The saturation field of the spin-1 XXZ bond-alternating chain with single-ion anisotropy

Each cell n ∈ ℤ has spins aₙ and bₙ of length 1 (ħ = 1), and

H = H₀ − h Sᶻ_total, with H₀ = Σₙ [−(aˣₙbˣₙ + aʸₙbʸₙ) + 0.5 (aᶻₙbᶻₙ + bˣₙaˣₙ₊₁ + bʸₙaʸₙ₊₁) − 0.25 bᶻₙaᶻₙ₊₁ − (aᶻₙ)² − (bᶻₙ)²].

Bracket h_sat, the least h at which the polarized state is a ground state.

Bounds and percentage ranges are rounded outwards (lower ends down, upper ends up). Excesses come from the printed numbers.

The polarized state has ⟨H₀⟩ = 0.5 × 1 − 0.25 × 1 − 2 × 1 = −1.75 per cell. A magnon (one spin lowered by a step) of momentum k costs an eigenvalue of h + T, where the Hermitian matrix T has

T_aa = 0.75, T_bb = 0.75, T_ab = −1 + 0.5 e^(−ik).

With u = cos k, det(h + T) = h² + 1.5h + u − 0.6875. This is (h + 0.25)(h + 1.25) at k = 0 and (h − 0.75)(h + 2.25) at k = π. Over all k, the largest root in h occurs at k = π. Below it a magnon lowers the energy, so h_sat ≥ h₁ = 0.75, where det(h + T) = u + 1.

For each spin let ν = s − Sᶻ and β = S⁺/√(2s). Then, summing the quadratic form over sites, H = const + β†(h + T)β + V, with

V = Σₙ [0.5 ν(aₙ)ν(bₙ) − 0.25 ν(bₙ)ν(aₙ₊₁) + (h − 1.25) ν(aₙ)(ν(aₙ) − 1)/2 + (h − 1.25) ν(bₙ)(ν(bₙ) − 1)/2].

At h = 0.75, with |A|² = A†A, β†(h + T)β = Σₙ [(1/2) |a⁺ₙ − b⁺ₙ|² + (1/4) |b⁺ₙ + a⁺ₙ₊₁|²]. Magnons attract through ν(bₙ)ν(aₙ₊₁), ν(aₙ)(ν(aₙ) − 1) and ν(bₙ)(ν(bₙ) − 1), so h₁ might not suffice.

N magnons that change H₀ by E prove h_sat ≥ −E/N. A site named twice is lowered twice. On Bloch sums of the magnon pairs a₁a₁, a₁b₁, b₁b₁ and b₁a₂ with momentum 0, H₀ changes by [[−0.5, −1, 0, 0.5], [−1, 2, −1, 0], [0, −1, −0.5, 0.5], [0.5, 0, 0.5, 1.25]], with lowest level at most −1.3016, so h_sat ≥ 0.6508, not yet above h₁. Each row below limits the span from the first magnon to the last, in sites ordered a₁, b₁, a₂, …, which cramps the larger N.

N | greatest span | states | momentum | mean span | h_sat ≥ | above h₁?
2 | 48 | 98 | 0 | 1.4 | 0.7994 | yes
3 | 24 | 648 | π | 5.7 | 0.7924 | yes
4 | 12 | 860 | 0 | 6.0 | 0.7955 | yes
5 | 8 | 756 | π | 5.3 | 0.7667 | yes
6 | 6 | 432 | 0 | 4.2 | 0.7315 | no

The two magnons favour a₁a₁ (21%), b₁b₁ (21%) and b₁a₂ (12%), with the rest spread over other configurations. A matrix-product state of bond dimension 16 has ⟨H₀⟩ ≤ −2.29355 and ⟨Sᶻ⟩ ≥ 1.32496 per cell, which gives h_sat ≥ (−1.75 + 2.29355)/(2 − 1.32496) ≥ 0.8052.

From above, H is the sum of the translates of

K = −(aˣ₁bˣ₁ + aʸ₁bʸ₁) + (1/2) (aᶻ₁bᶻ₁ + bˣ₁aˣ₂ + bʸ₁aʸ₂) − (1/4) bᶻ₁aᶻ₂ − (1/2) [(aᶻ₁)² + (aᶻ₂)²] − (bᶻ₁)² − h[(1/2) (aᶻ₁ + aᶻ₂) + bᶻ₁],

whose polarized state lies below all its states with 1, 2, 3 and 4 magnons beyond h ≈ 1.161, 1.375, 0.688 and 0.635 respectively (no larger number needs more than the highest of these), so h_sat ≤ 1.375. Longer runs of sites, and added terms that cancel between translates, give these upper bounds:

best cluster tried of each length | equal shares | best terms added | excess over 0.8052 | time
a₁b₁a₂ | 1.375 | 0.861 | 6.9% | 0.04 s
a₁…b₂ | 0.874 | 0.846 | 5.1% | 0.1 s
a₁…a₃ | 1.108 | 0.833 | 3.5% | 0.2 s
a₁…b₃ | 0.848 | 0.825 | 2.5% | 1 s

So 0.8052 ≤ h_sat ≤ 0.825, which exceeds h₁ by 7.3 to 10.0%. The lower bound comes from the matrix-product state, and the upper from the row a₁…b₃, by separate certificates that are not printed.

With coupling g on (aᶻₙ)² + (bᶻₙ)², and 2, 3 and 4 magnons kept within spans of only 32, 16 and 10 sites, which can understate or hide their binding:

g | h₁ | reached at | from 2 to 4 magnons | best upper bound on a₁…b₃
−0.25 | 1.5 | k = π | not needed | 1.5001
−0.5 | 1.25 | k = π | not needed | 1.2501
−1.5 | 0.25 | k = π | 0.6611 (N = 4) | 0.6732